Stability against breakup of charges (+5, −1, −1, −1, −2) of masses (5, 5, 1.5, 1, 1) in a plane

Five point charges move in a continuous plane, with H = Σ pᵢ²/2mᵢ + Σᵢ<ⱼ qᵢqⱼ/rᵢⱼ and ħ = 1. Particles 1 to 5 have charges +5, −1, −1, −1, −2 and masses 5, 5, 1.5, 1, 1. E is the bottom of the spectrum, at zero total momentum. Labels such as 12 name groups of particles. Is there a bound state, and by how much?

All bounds are rounded outwards (lower ones down, upper ones up). Percentages come from the printed numbers and, except the first trial function's, are rounded down.

By the HVZ theorem the continuum starts at the lowest breakup into two fragments. A trial energy proves binding only against lower bounds on those. A fragment with no attraction counts as 0, and a pair with attraction −g/r and ν = 1/mᵢ + 1/mⱼ has −2g²/ν. Triples are bounded below by a verified local energy (Barta) or by their pairs, and quadruples by a splitting into triples. Upper bounds come from Gaussians or from their own breakups. Rounded outwards:
12: g = 5, ν = 0.4, energy −125
13: g = 5, ν = 13/15, energy [−57.693, −57.692]
14: g = 5, ν = 1.2, energy [−41.667, −41.666]
15: g = 10, ν = 1.2, energy [−166.667, −166.666]
123: [−167.997, −167.544], at least 34% below its pair 12
124: [−155.019, −154.562], at least 23% below its pair 12
125: [−250.118, −249.442], at least 49% below its pair 15
134: [−89.042, −88.820], at least 53% below its pair 13
135: [−195.995, −195.458], at least 17% below its pair 15
145: [−185.977, −185.512], at least 11% below its pair 15
1234: [−189.219, −187.643]
1235: [−269.434, −266.265]
1245: [−261.646, −259.421]
1345: [−208.526, −206.643]

The breakups are:
fragments | their charges | energy
1235 + 4 | +1, −1 | [−269.434, −266.265]
1245 + 3 | +1, −1 | [−261.646, −259.421]
125 + 34 | +2, −2 | [−250.118, −249.442]
1345 + 2 | +1, −1 | [−208.526, −206.643]
135 + 24 | +2, −2 | [−195.995, −195.458]
1234 + 5 | +2, −2 | [−189.219, −187.643]
145 + 23 | +2, −2 | [−185.977, −185.512]
123 + 45 | +3, −3 | [−167.997, −167.544]
234 + 15 | −3, +3 | [−166.667, −166.666]
124 + 35 | +3, −3 | [−155.019, −154.562]
345 + 12 | −4, +4 | −125
134 + 25 | +3, −3 | [−89.042, −88.820]
245 + 13 | −4, +4 | [−57.693, −57.692]
235 + 14 | −4, +4 | [−41.667, −41.666]
2345 + 1 | −5, +5 | 0
The lowest is 1235 + 4. If the lowest breakup has oppositely charged fragments, their 1/r tail binds them. Here every breakup is of that type. So the system is bound whatever a trial function gives.

A first trial function is exp(−Σ aᵢⱼrᵢⱼ²), with a₁₂ = 220, a₁₃ = 12, a₁₄ = 1.7, a₁₅ = 82 and the rest zero. Its kinetic energy is Σaν ≈ (220 × 0.4 + 12 × 13/15 + 1.7 × 1.2 + 82 × 1.2) ≈ 198.8. Each ⟨1/r⟩ is √(2π/Ω), where Ω is the pair's resistance in a network of conductances aᵢⱼ: Ω₁₂ = 0.004545, Ω₁₃ = 0.08333, Ω₁₄ = 0.5882, Ω₁₅ = 0.01220, Ω₂₃ = 0.08788, Ω₂₄ = 0.5928, Ω₂₅ = 0.01674, Ω₃₄ = 0.6716, Ω₃₅ = 0.09553, Ω₄₅ = 0.6004. The potential energy is −5 × 37.18 − 5 × 8.683 − 5 × 3.268 − 10 × 22.69 + 8.456 + 3.256 + 2 × 19.37 + 3.059 + 2 × 8.110 + 2 × 3.235 ≈ −396.4. The total, about −197.6, is 27% short of −269.434.

Sums of such Gaussians, with every aᵢⱼ locally optimized as a random search adds terms, under a growing cap on their widths, give in ball arithmetic the upper bounds U. Margins are relative, and rounded down.
Gaussians | U | margin below −269.434 | below −266.265 (no proof) | seconds
1 | −200.4 | −25.7% | −24.8% | 0.03
4 | −250.7 | −6.96% | −5.85% | 0.2
12 | −264.6 | −1.80% | −0.626% | 0.6
35 | −268.843 | −0.220% | 0.968% | 1.4
100 | −270.147 | 0.264% | 1.45% | 3.6
300 | −270.410 | 0.362% | 1.55% | 18

U first passes −269.434 with 100 Gaussians. The system is bound, by at least 0.976. A separate splitting of H into triples gives E ≥ −276.31, so the binding energy is at most 10.1.

In the last trial state (⟨1/r⟩ is rounded so as to raise the energy, and ⟨r⟩ is uncertified):
pairs | qᵢqⱼ | ⟨1/r⟩ | ⟨r⟩ | ⟨r⟩ of the pair alone
12 | −5 | 46.782 | 0.0440 | 0.0400
13 | −5 | 15.063 | 0.147 | 0.0867
14 | −5 | 7.6092 | 0.301 | 0.120
15 | −10 | 29.365 | 0.0707 | 0.0600
23 | +1 | 12.745 | 0.152 | –
24 | +1 | 6.9751 | 0.303 | –
25 | +2 | 20.657 | 0.0838 | –
34 | +1 | 5.1781 | 0.350 | –
35 | +2 | 10.676 | 0.169 | –
45 | +2 | 6.2791 | 0.314 | –